Five electrons on a sphere around a monopole

Five electrons move on a continuous sphere of radius R = 0.1 bohr, pierced evenly by one flux quantum (all Landau levels, no Zeeman term). In units of R and ħ²/mR², and with kinetic momenta π, H = Σ½πᵢ² + ΣV over ten pairs, with V = 0.1/r along the chord r. E is the lowest level with S = 3/2, L = 1/2.

Bounds are rounded outwards (lower ones down, upper ones up). Gaps come from the printed numbers.

Shells l = 1/2, 3/2, 5/2, 7/2, … have energies 0.25, 1.75, 4.25, 7.75, … This symmetry first occurs in the configuration (1/2)³(3/2)², and has 1, 2, 1, 2, 5, 1, 6, … multiplets at kinetic energies 4.25, 5.75, 6.75, 7.25, 8.25, 9.25, 9.75, … So r ≤ 2 gives E ≥ 4.25 + 10 × 0.05 = 4.75.

In Legendre polynomials 1/r = ΣPₖ and r = 4/3 − (4/5)P₁ − (4/21)P₂ − (4/45)P₃ − … By exchange symmetry and angular momentum J, that state and the first of some other symmetries have these numbers of pairs.
pair | J | ⟨1/r⟩ = ⟨P₀⟩ + ⟨P₁⟩ + … | ⟨r⟩ | S = 3/2, L = 1/2 | S = 3/2, L = 3/2 | S = 3/2, L = 5/2 | S = 1/2, L = 7/2
(1/2)², antisymmetric | 0 | 1 − 1/3 = 2/3 | 8/5 | 3/2 | 3/2 | 3/2 | 3/2
(1/2)², symmetric | 1 | 1 + 1/9 = 10/9 | 56/45 | 3/2 | 3/2 | 3/2 | 3/2
(1/2)(3/2), antisymmetric | 1 | 1 + 0 − 1/5 = 4/5 | 48/35 | 15/8 | 9/4 | 13/8 | 9/8
(1/2)(3/2), antisymmetric | 2 | 1 − 4/15 − 1/25 = 52/75 | 272/175 | 25/8 | 11/4 | 27/8 | 27/8
(1/2)(3/2), symmetric | 1 | 1 − 2/9 + 1/5 = 44/45 | 464/315 | 3/8 | 3/4 | 1/8 | 3/8
(1/2)(3/2), symmetric | 2 | 1 + 2/5 + 1/25 = 36/25 | 176/175 | 5/8 | 1/4 | 7/8 | 9/8
(3/2)², antisymmetric | 0 | 1 − 1/15 + 1/5 − 9/35 = 92/105 | 48/35 | 1 | 0 | 0 | 0
(3/2)², antisymmetric | 2 | 1 − 1/75 − 3/25 − 9/175 = 428/525 | 48/35 | 0 | 1 | 1 | 0
(3/2)², symmetric | 3 | 1 + 1/25 + 1/25 + 9/1225 = 1332/1225 | 1584/1225 | 0 | 0 | 0 | 1
For S = 3/2, L = 1/2, first order is 4.25 + 0.1 × (1.0000 + 1.6667 + 1.5000 + 2.1667 + 0.3667 + 0.9000 + 0.8762), so E ≤ 5.098. Bazley's V ≥ Π(ΠV⁻¹Π)⁻¹Π, with Π projecting on this configuration, puts 1/⟨r⟩ for ⟨1/r⟩, giving 4.25 + 0.1 × (0.9375 + 1.2054 + 1.3672 + 2.0106 + 0.2546 + 0.6214 + 0.7292) ≈ 4.963. The untouched levels start at 5.75, so E ≥ 4.962.

Projecting V + c on all products under a kinetic cut leaves the others above cut − 10c. For example 1/(V + 1.3) ≈ 0.718 − 0.0430P₁ − 0.0373P₂ − 0.0329P₃ − … Against Rayleigh–Ritz there, relative to the Coulomb shift 0.844:
cut | multiplets | c | lower | upper | gap | time
7.25 | 4 | 0.2 | 5.037 | 5.097 | 7.1% | 90 ms
9.75 | 12 | 0.4 | 5.063 | 5.095 | 3.8% | 0.19 s
12.25 | 28 | 0.7 | 5.072 | 5.094 | 2.6% | 0.47 s
14.75 | 64 | 0.9 | 5.076 | 5.094 | 2.1% | 1.0 s
18.25 | 134 | 1.3 | 5.079 | 5.094 | 1.8% | 3.5 s
At the last cut c = 0 would give 5.057. Altogether 5.079 ≤ E ≤ 5.094. In the trial state's main configurations, the projected (and trial) state has weight 0.999 (0.999) in (1/2)³(3/2)², and its pairs average P₁ ≈ −0.112 (−0.112), P₂ ≈ −0.022 (−0.023) and P₃ ≈ −0.026 (−0.026).

The same method encloses those other symmetries' lowest levels.
symmetry | first in | first order | lowest level | against E
S = 3/2, L = 3/2 | (1/2)³(3/2)² | 4.25 + 0.1 × (1.0000 + 1.6667 + 1.8000 + 1.9067 + 0.7333 + 0.3600 + 0.8152) ≈ 5.078 | [5.060, 5.075] | 0.004 to 0.034 below
S = 3/2, L = 5/2 | (1/2)³(3/2)² | 4.25 + 0.1 × (1.0000 + 1.6667 + 1.3000 + 2.3400 + 0.1222 + 1.2600 + 0.8152) ≈ 5.100 | [5.080, 5.097] | order undecided
S = 1/2, L = 7/2 | (1/2)³(3/2)² | 4.25 + 0.1 × (1.0000 + 1.6667 + 0.9000 + 2.3400 + 0.3667 + 1.6200 + 1.0873) ≈ 5.148 | [5.117, 5.142] | 0.023 to 0.063 above